Thermal correlation of the spin-½ XXZ model on the CdSO₄ net at T = 16

The infinite CdSO₄ net has sites A and B in each cell (x,y,z). The bonds are A–A(0,1,0), A–B, A–B(0,0,−1), B–B(1,0,0) and their translates, where a bare letter means cell 0. Each site has Pauli matrices X, Y, Z, and H is the sum of −XᵢXⱼ − YᵢYⱼ + 2 ZᵢZⱼ over bonds. Bound ⟨Z₁Z₂⟩, where spin 1 is on A and spin 2 is on A(0,1,0), in any equilibrium state at temperature T = 16 that has all of H's symmetries.

Bounds are rounded outwards (lower ones down, upper ones up), unless marked "about". Gaps come from the printed numbers.

In equilibrium no local operator a can lower the free energy, which gives the energy–entropy balance ⟨a†[H,a]⟩/T ≥ ⟨a†a⟩ ln(⟨a†a⟩/⟨aa†⟩). The right side is convex, and so at least its tangent (1 + t)⟨a†a⟩ − c⟨aa†⟩ whenever c ≥ eᵗ.

Number the nearby sites 3 = A(0,−1,0), 4 = B, 5 = B(0,0,−1), 6 = A(0,2,0), 7 = B(0,1,0), 8 = B(0,1,−1). Then [H, X₁] = 2iZ₁Y₂ + 2iZ₁Y₃ + 4iY₁Z₂ + 4iY₁Z₃ + 2iZ₁Y₄ + 4iY₁Z₄ + 2iZ₁Y₅ + 4iY₁Z₅ and [H, Z₁] = 2iY₁X₂ + 2iY₁X₃ − 2iX₁Y₂ − 2iX₁Y₃ + 2iY₁X₄ − 2iX₁Y₄ + 2iY₁X₅ − 2iX₁Y₅, and so on. Symmetry, with complex conjugation, reduces the averages needed below to m₁ = ⟨Z₁Z₂⟩, m₂ = ⟨X₁X₂⟩, m₃ = ⟨X₁X₄⟩, m₄ = ⟨Z₁Z₄⟩, m₅ = ⟨Z₂Z₃⟩, m₆ = ⟨Z₂Z₄⟩, m₇ = ⟨X₂X₃⟩ and m₈ = ⟨X₂X₄⟩. Each inequality is scaled to whole numbers.

For a lower bound:
a = X₂ + iZ₁Y₂ has ⟨a†a⟩ = 2 − 2m₁, ⟨aa†⟩ = 2 + 2m₁ and ⟨a†[H,a]⟩ = 8 − 16m₁ + 16m₂ + 16m₃ − 16m₄ + 8m₅ + 16m₆, and with t = 3/2, c = 9/2 gives 9 + 26m₁ + 2m₂ + 2m₃ − 2m₄ + m₅ + 2m₆ ≥ 0.
a = X₂ + X₁ + iY₁Z₂ + iZ₁Y₂ has ⟨a†a⟩ = 4 − 4m₁ + 8m₂, ⟨aa†⟩ = 4 + 4m₁ and ⟨a†[H,a]⟩ = 24 − 40m₁ + 64m₂ + 32m₃ − 32m₄ + 16m₅ + 32m₆ + 16m₇ + 32m₈, and with t = 3/2, c = 9/2 gives 19 + 51m₁ − 32m₂ + 4m₃ − 4m₄ + 2m₅ + 4m₆ + 2m₇ + 4m₈ ≥ 0.
The positive operator (1 − Z₂Z₄)(1 + Z₁Z₄) gives 1 − m₁ + m₄ − m₆ ≥ 0.
Added with weights 15, 1, 33, these make 187 + 408m₁ − 2m₂ + 34m₃ − m₄ + 17m₅ + m₆ + 2m₇ + 4m₈ ≥ 0. As no m exceeds 1 in size, m₁ ≥ −31/51, about −0.608.

For an upper bound:
a = X₂ + X₁ − iY₁Z₂ − iZ₁Y₂ has ⟨a†a⟩ = 4 + 4m₁, ⟨aa†⟩ = 4 − 4m₁ + 8m₂ and ⟨a†[H,a]⟩ = −24 − 40m₁ + 16m₂ + 32m₃ − 32m₄ − 16m₅ − 32m₆, and with t = 1/2, c = 5/3 gives −5 − 91m₁ + 86m₂ + 12m₃ − 12m₄ − 6m₅ − 12m₆ ≥ 0.
a = X₂ − X₁ + iY₁Z₂ − iZ₁Y₂ has ⟨a†a⟩ = 4 + 4m₁, ⟨aa†⟩ = 4 − 4m₁ − 8m₂ and ⟨a†[H,a]⟩ = −8 − 24m₁ + 16m₂ + 32m₃ − 32m₄ − 16m₅ − 32m₆, and with t = 1, c = 11/4 gives 5 − 41m₁ − 42m₂ + 4m₃ − 4m₄ − 2m₅ − 4m₆ ≥ 0.
The positive operator (1 + Z₂Z₄)(1 + Z₁Z₄) gives 1 + m₁ + m₄ + m₆ ≥ 0.
The positive operator (1 + Z₂Z₃)(1 − Z₁Z₃) gives 1 − 2m₁ + m₅ ≥ 0.
Added with weights 1, 2, 20, 10, these make 35 − 173m₁ + 2m₂ + 20m₃ ≥ 0. As no m exceeds 1 in size, m₁ ≤ 57/173, about 0.329.

Imposing this for every a on k connected sites, at 12 equally spaced t up to ±0.6875, with stationarity and positive density matrices on k + 1 sites, is a semidefinite program. Gaps are relative to the size of a 14-site cluster's uncertified −0.13.
k | shapes of k sites | unknown averages | m₁ ≥ | m₁ ≤ | gap | time
1 | 1 | 4 | −1.000 | 1.000 | 1538% | 0.1 s
2 | 2 | 10 | −0.376 | 0.018 | 303% | 0.3 s
3 | 3 | 107 | −0.257 | −0.044 | 164% | 3 s

At k = 3, the range is [−1.000, 1.000] without the balance inequalities, [−0.979, −0.027] with only the negative t, [−0.258, −0.041] with only the positive t, and [−0.271, −0.043] with four t up to ±0.5625. Leaving out stationarity changes neither end by as much as 0.001. At other temperatures, with the t spaced to suit, it is [−0.037, −0.026] at T = 64, [−0.089, −0.043] at T = 32, [−0.775, 0.024] at T = 8 and [−0.983, 0.198] at T = 4.